Anticommuting sets for a compass model in a field on an infinite chain with third-neighbour bonds

Each site has a spin ½ with Pauli matrices X, Y, Z, and a string is a product of these. H is the sum of h over all shifts of the site numbers. Enclose the ground-state energy per site, e₀, for
  (a) h = X₁X₂ − Z₁Z₄ − X₁ − 2Z₁
  (b) h = −4Z₁Z₂ − 4X₁X₄ − Z₁
  (c) h = −X₁X₂ − 2Z₁Z₄ − Z₁
  (d) h = −2Z₁Z₂ − 2X₁X₄ − X₁

Bounds are rounded outwards (lower ones down, upper ones up). Percentages come from the rounded numbers as printed.

(a) Giving each term its own lowest eigenvalue, e₀ ≥ −5. After averaging the state over shifts, a string and its shifts have the same mean. These terms anticommute:
  X₁X₂ with Z₁Z₄, Z₁, Z₂Z₅, Z₂
  Z₁Z₄ with X₁, X₃X₄, X₄X₅, X₄
  X₁ with Z₁
A sum Σ aP of mutually anticommuting strings squares to Σ a², so it is at least −√(Σ a²). Splitting the terms into such groups,
  −X₁ − 2Z₁ ≥ −√(1 + 4) = −√5
  X₁X₂ − Z₁Z₄ ≥ −√(1 + 1) = −√2
and e₀ ≥ −√2 − √5 ≥ −3.6503.

Putting a = ⟨P⟩ gives Σ⟨P⟩² ≤ 1 on any such set. These inequalities can be added with weights, even where the sets overlap. The weighted sets
  3 × {X₁, Z₁}
  1 × {X₁X₂, Z₁}
  2 × {X₁X₂, Z₁Z₄}
add up to 3⟨X₁X₂⟩² + 2⟨Z₁Z₄⟩² + 3⟨X₁⟩² + 4⟨Z₁⟩² ≤ 6. By Cauchy–Schwarz, with each squared coupling divided by its coefficient in that sum,
  ⟨h⟩² ≤ 6·(1/3 + 1/2 + 1/3 + 4/4) = 13,
so e₀ ≥ −√13 ≥ −3.6056.

For an upper bound, take the state (unnormalized, with Z = 1 on ↑), repeated every two sites:
  7|↑↑⟩ + |↑↓⟩ + |↓↑⟩ on sites 2 and 3, with ⟨X₂⟩ = ⟨X₃⟩ = 14/51, ⟨Z₂⟩ = ⟨Z₃⟩ = 49/51, ⟨X₂X₃⟩ = 2/51
A term's mean is the product of its parts' means in the blocks. The terms of h and of its shift by 1 give e₀ ≤ [(14/51)·(14/51) − (49/51)·(49/51) − 14/51 − 2·(49/51) + 2/51 − (49/51)·(49/51) − 14/51 − 2·(49/51)]/2 = −7964/2601 ≤ −3.0618.

Hence −3.6056 ≤ e₀ ≤ −3.0618, a gap of 18% of the trial energy's depth below the spectrum's mean (at 0). A ring of 12 sites gives −3.142 (uncertified).

(b) Term by term, e₀ ≥ −9. These terms anticommute:
  Z₁Z₂ with X₁X₄, X₂X₅
  X₁X₄ with Z₁, Z₃Z₄, Z₄Z₅, Z₄
Grouping the terms,
  −4Z₁Z₂ − 4X₁X₄ ≥ −√(16 + 16) = −4√2
  −Z₁ ≥ −1
and e₀ ≥ −1 − 4√2 ≥ −6.6569.

The weighted sets
  4 × {Z₁Z₂, X₁X₄}
  1 × {X₁X₄, Z₁}
add up to 4⟨Z₁Z₂⟩² + 5⟨X₁X₄⟩² + ⟨Z₁⟩² ≤ 5. By Cauchy–Schwarz,
  ⟨h⟩² ≤ 5·(16/4 + 16/5 + 1) = 41,
so e₀ ≥ −√41 ≥ −6.4032.

For an upper bound, start from the state with Z₁ = Z₂ = 1, repeated every two sites. With c = cos θ and s = sin θ, U = exp(iθG/2) has U†PU = cP + i·sPG if P anticommutes with G. Apply U, with all its repeats, in turn for
  G = X₁Y₄, c₁ = 40/41, s₁ = −9/41
  G = Y₂X₅, c₂ = 40/41, s₂ = −9/41
Only products of the fixed strings have nonzero means in the starting state, so ⟨Z₁Z₂⟩ = ⟨Z₂Z₃⟩ = c₁²c₂² = 2560000/2825761, ⟨X₁X₄⟩ = −s₁c₂ = 360/1681, ⟨Z₁⟩ = ⟨Z₂⟩ = c₁c₂ = 1600/1681, ⟨X₂X₅⟩ = −c₁s₂ = 360/1681. The terms of h and of its shift by 1 give e₀ ≤ [−4·(2560000/2825761) − 4·(360/1681) − 1600/1681 − 4·(2560000/2825761) − 4·(360/1681) − 1600/1681]/2 ≤ −5.4322.

Hence −6.4032 ≤ e₀ ≤ −5.4322, a gap of 18% of the trial energy's depth below the spectrum's mean (at 0). A ring of 12 sites gives −5.506.

(c) Term by term, e₀ ≥ −4. These terms anticommute:
  X₁X₂ with Z₁Z₄, Z₁, Z₂Z₅, Z₂
  Z₁Z₄ with X₃X₄, X₄X₅
Grouping the terms,
  −X₁X₂ − 2Z₁Z₄ ≥ −√(1 + 4) = −√5
  −Z₁ ≥ −1
and e₀ ≥ −1 − √5 ≥ −3.2361.

The weighted sets
  1 × {X₁X₂, Z₁}
  2 × {X₁X₂, Z₁Z₄}
add up to 3⟨X₁X₂⟩² + 2⟨Z₁Z₄⟩² + ⟨Z₁⟩² ≤ 3. By Cauchy–Schwarz,
  ⟨h⟩² ≤ 3·(1/3 + 4/2 + 1) = 10,
so e₀ ≥ −√10 ≥ −3.1623.

For an upper bound, take the state with Z₁ = Z₂ = 1, repeated every two sites. Only products of the fixed strings have nonzero means, so ⟨X₁X₂⟩ = ⟨X₂X₃⟩ = 0, ⟨Z₁Z₄⟩ = ⟨Z₂Z₅⟩ = 1. The terms of h and of its shift by 1 give e₀ ≤ [−2 − 1 − 2 − 1]/2 = −3.

Hence −3.1623 ≤ e₀ ≤ −3, a gap of 5.4% of the trial energy's depth below the spectrum's mean (at 0). A ring of 12 sites gives −3.050.

(d) Term by term, e₀ ≥ −5. These terms anticommute:
  Z₁Z₂ with X₁X₄, X₁, X₂X₅, X₂
  X₁X₄ with Z₃Z₄, Z₄Z₅
Grouping the terms,
  −2Z₁Z₂ − 2X₁X₄ ≥ −√(4 + 4) = −2√2
  −X₁ ≥ −1
and e₀ ≥ −1 − 2√2 ≥ −3.8285.

The weighted sets
  1 × {Z₁Z₂, X₁}
  2 × {Z₁Z₂, X₁X₄}
add up to 3⟨Z₁Z₂⟩² + 2⟨X₁X₄⟩² + ⟨X₁⟩² ≤ 3. By Cauchy–Schwarz,
  ⟨h⟩² ≤ 3·(4/3 + 4/2 + 1) = 13,
so e₀ ≥ −√13 ≥ −3.6056.

For an upper bound, start from the state with X₁ = X₂ = 1, repeated every two sites. Apply U, with all its repeats, in turn for
  G = Z₁Y₂, c₁ = 40/41, s₁ = 9/41
  G = Y₂Z₃, c₂ = 40/41, s₂ = 9/41
Then ⟨Z₁Z₂⟩ = s₁c₂ = 360/1681, ⟨X₁X₄⟩ = ⟨X₂X₅⟩ = c₁²c₂² = 2560000/2825761, ⟨X₁⟩ = ⟨X₂⟩ = c₁c₂ = 1600/1681, ⟨Z₂Z₃⟩ = c₁s₂ = 360/1681. The terms of h and of its shift by 1 give e₀ ≤ [−2·(360/1681) − 2·(2560000/2825761) − 1600/1681 − 2·(360/1681) − 2·(2560000/2825761) − 1600/1681]/2 ≤ −3.1920.

Hence −3.6056 ≤ e₀ ≤ −3.1920, a gap of 13% of the trial energy's depth below the spectrum's mean (at 0). A ring of 12 sites gives −3.208.